Bound states of a network with five attractive vertices and one lead

The wires are AB, BG, CE, EH, FG of length 1; AC, AD, EF of length 2. A half-infinite lead starts at C. A continuous ψ has the energy ∫ψ′² + Σαψ(vertex)², with α = −2 at B, D, E, F and G; α = 0 at A, C and H. Count the levels λ = −κ² below the continuum, and bound them.

Bounds on λ and κ are rounded outwards (lower ones down, upper ones up), and for the supersolution κ coth κℓ is rounded down and κ/sinh κℓ up. Percentages and factors come from the printed bounds, and are rounded up.

For given vertex values, named after the vertices, the least energy is approached with ψ linear on the wires and nearly constant on the leads:

2A² + 3C²/2 − 3D²/2 + E²/2 − F²/2 + H² − 2AB − AC − AD − 2BG − 2CE − EF − 2EH − 2FG
= −(3/2)(D + A/3)² + (H − E)² + (13/6)(A − 6B/13 − 3C/13)² − (6/13)(B + C/2 + 13G/6)² + (3/2)(C − 2E/3 + G/3)² − (7/6)(E + 3F/7 − 2G/7)² − (2/7)(F + 4G)² + (20/3)G².

With four negative squares, there are exactly four negative levels.

Cutting every wire at its midpoint lowers all levels, and forcing ψ = 0 at a vertex's neighbours raises the lowest. Either way, each attractive vertex is left at the centre of a star, whose κ solves one equation.

vertex | cut star | pinned star
B, G | κ[2 tanh(κ/2)] = 2, κ ≤ 1.544 | unbound: Σ1/ℓ = 2 ≥ 2
D | κ[tanh(κ)] = 2, κ ≤ 2.066 | κ[coth(2κ)] = 2, κ ≥ 1.99
E | κ[2 tanh(κ/2) + tanh(κ)] = 2, κ ≤ 1.107 | unbound: Σ1/ℓ = 5/2 ≥ 2
F | κ[tanh(κ/2) + tanh(κ)] = 2, κ ≤ 1.362 | κ[coth(κ) + coth(2κ)] = 2, κ ≥ 0.742

So −4.27 ≤ λ₁ ≤ −3.96.

For given vertex values, the least energy plus κ²∫ψ² is a quadratic form. Its matrix Q has the diagonal α + κ×(leads) + Σκ coth κℓ and the off-diagonals −κ/sinh κℓ. At κ = 2.01, (κ coth κℓ, κ/sinh κℓ) is (2.083, 0.549) for ℓ = 1; (2.011, 0.073) for ℓ = 2. Rounded down and applied to (1, 1, 1, 20, 1, 1, 1, 1), Q gives

A: 6.105×1 − 0.549×1 − 0.073×(1 + 20) = 4.023
B: 2.166×1 − 0.549×(1 + 1) = 1.068
C: 6.104×1 − 0.073×1 − 0.549×1 = 5.482
D: 0.011×20 − 0.073×1 = 0.147
E: 4.177×1 − 0.549×(1 + 1) − 0.073×1 = 3.006
F: 2.094×1 − 0.073×1 − 0.549×1 = 1.472
G: 2.166×1 − 0.549×(1 + 1) = 1.068
H: 2.083×1 − 0.549×1 = 1.534

Such a positive vector with no negative row (a supersolution) makes Q positive semidefinite, so λ₁ ≥ −4.0401. In general Q has one negative pivot for each level below −κ². Take the pivots from A to H.

At κ = 2 they are 6.08, 2.10, 6.08, 0.00044, 4.10, 2.07, 1.85, 2.00, and at 1.999 the negative one is D's −0.00056, so −4.0000 ≤ λ₁ ≤ −3.9960.
At κ = 1.38 they are 4.35, 1.01, 4.33, −0.617, 2.40, 0.945, 0.0057, 1.00, and at 1.379 the negative ones are D's −0.62 and H's −0.093, so −1.9044 ≤ λ₂ ≤ −1.9016.
At κ = 0.812 they are 2.97, 0.149, 2.79, −1.23, 1.01, −0.021, 38.1, 0.0039, and at 0.811 the negative ones are D's −1.2, F's −0.023 and H's −0.0095, so −0.6594 ≤ λ₃ ≤ −0.6577.
At κ = 0.551 they are 2.47, −0.167, 2.42, −1.23, 0.513, −0.543, 6.39, 0.0018, and at 0.55 the negative ones are B's −0.17, D's −1.2, F's −0.55 and H's −0.0035, so −0.3037 ≤ λ₄ ≤ −0.3025.

Against those upper bounds, κ² of the deepest cut stars overstates the binding energies by at most 6.9%, 26%, a factor of 3.7 and a factor of 6.2, and the supersolution, with κ set just above the numerical ground state's, overstates the first by at most 1.2%.

With R the inverse of the zero-energy form's matrix, changing one α by −1/Rᵥᵥ makes that form singular, and a level passes through zero.

vertex | α | Rᵥᵥ | the count becomes
A | 0 | 3/20 | 5 for α < −20/3
B | −2 | −11/10 | 3 for α ≥ −12/11 ≈ −1.09
C | 0 | 3/20 | 5 for α < −20/3
D | −2 | −13/20 | 3 for α ≥ −6/13 ≈ −0.462
E | −2 | −9/10 | 3 for α ≥ −8/9 ≈ −0.889
F | −2 | −11/10 | 3 for α ≥ −12/11 ≈ −1.09
G | −2 | 3/20 | 5 for α < −26/3
H | 0 | 1/10 | 5 for α < −10